Lowest energy at 5 flux quanta per cell in a square lattice with plane group p4

A spinless charge in the infinite plane has H = (−i∇ − A)² + V, with

V = −0.1 C₁ + 0.05 C₂
C₁ = cos x + cos y
C₂ = cos(2x + y) + cos(x − 2y)

Lengths are in units of a/2π and energies of (2πħ/a)²/2m, for a square of side a. Reciprocal vectors G = (h, j) have integer entries, and |G|² = h² + j². The field B = curl A is uniform, and B times the cell's area is 2π × 5. Bound the bottom E₀ of the spectrum.

Bounds are rounded outwards (lower ones down, upper ones up) unless marked ≈, and the factors exp(−X/2) and √(1 − exp(−X)) below are rounded up. Percentages come from the printed numbers.

The cell's area is 4π², so B ≈ 0.79577472, and without V the Landau levels are (2n + 1)B. Term by term V ≥ −(0.1×2 + 0.05×2) = −0.3, and subdividing the cell proves V ≥ v = −0.176. Hence E₀ ≥ B + v ≥ 0.619. By the diamagnetic inequality, E₀ is also at least its value with no field, which plane waves put above −0.011. To mix the two, let K = (−i∇ − A)² ≥ B and write H = 0.9K + (0.1K + V). The bracket is at least the bottom of −0.1∇² + V, which plane waves put above −0.071. So E₀ ≥ 0.9B − 0.071 ≥ 0.645, better than either.

Let P project on the lowest Landau level. It turns a wave exp(iG·r) into exp(−X/2) times a unitary, with X = |G|²/2B. These are the waves of V and V²:

wave | G² | sum of coefficients' sizes ≤ | X | exp(−X/2) ≤
C₁ | 1 | 2 | 0.6283 | 0.731
C₂ | 5 | 2 | 3.142 | 0.208
C₃ = cos x cos y | 2 | 1 | 1.257 | 0.534
C₅ = cos 2x cos 2y | 8 | 1 | 5.0265 | 0.082
C₆ = cos(3x + y) + cos(x − 3y) | 10 | 2 | 6.28 | 0.044
C₇ = cos(3x − y) + cos(x + 3y) | 10 | 2 | 6.28 | 0.044
C₈ = cos(4x + 2y) + cos(2x − 4y) | 20 | 2 | 12.6 | 0.002

So ‖PVP‖ ≤ 0.2×0.731 + 0.1×0.208 = 0.167. Each wave leaks out of the level with amplitude √(1 − exp(−X)), so the squared coupling to higher levels is at most (0.2×0.684 + 0.1×0.979)² ≤ 0.0551. It's also at most ‖PV²P‖, and
V² = 0.0125 + 0.01 C₃ − 0.01 C₅ − 0.005 C₆ + 0.0025 C₇ + 0.00125 C₈
makes that at most 0.0125 + 0.01×0.534 + 0.01×0.082 + 0.01×0.044 + 0.005×0.044 + 0.0025×0.002 ≤ 0.0194. The two blocks of H are at least B − 0.167 ≥ 0.6287 and 3B + v ≥ 2.2113. The 2×2 matrix with that diagonal and squared coupling 0.0194 gives E₀ ≥ 0.616, which is no improvement. From above, the level's Gaussian state damps each wave by exp(−X). Centred at (0, 0)π, where C₁ ≈ 2.00 and C₂ ≈ 2.00, it gives E₀ ≤ 0.694.

The unitaries for (1, 0) and (0, 1) commute up to exp(±2πi × 1/5), so they reduce to 5×5 clock and shift matrices, times phases exp(iθ₁) and exp(iθ₂). Now let P keep N levels. At each θ, Ritz's method gives an upper bound. Any E < (2N + 1)B + v is a lower one if no eigenvalue falls below it on subtracting [PV²P − (PVP)²]/[(2N + 1)B + v − E] (Schur). The best state's energy is stationary in θ, so a grid of half-spacing δ misses it by at most ½Σ|V(G)|(|h| + |j|)²δ² ≈ 0.550δ², an allowance that the lower bounds include.

N | (2N + 1)B + v | E₀ ≥ | E₀ ≤ | width/(B − E₀) | allowance for θ | time
1 | 2.21 | 0.6870 | 0.6896 | 2.4% | 8.3×10⁻⁶ | 0.8 s
2 | 3.80 | 0.68778 | 0.68838 | 0.56% | 8.3×10⁻⁶ | 0.8 s
4 | 6.99 | 0.68802 | 0.68821 | 0.18% | 8.3×10⁻⁶ | 1.1 s
8 | 13.35 | 0.688052 | 0.688065 | 0.012% | 8.3×10⁻⁶ | 2.1 s
20 | 32.45 | 0.6880526 | 0.6880610 | 0.0078% | 8.3×10⁻⁶ | 9.1 s

So 0.6880526 ≤ E₀ ≤ 0.6880610, and the lattice lowers the energy by between 0.1077137 and 0.1077222. The lowest level's upper bound alone finds 99% of the proved 0.1077137. At other fields:

flux quanta | B | E₀ | B − E₀
0 | 0 | [−0.011, −0.010] | [0.010, 0.011]
3 | 0.4775 | [0.391, 0.392] | [0.085, 0.087]
5 | 0.79577472 | [0.6880526, 0.6880610] | [0.1077137, 0.1077222]
10 | 1.5915 | [1.464, 1.465] | [0.126, 0.128]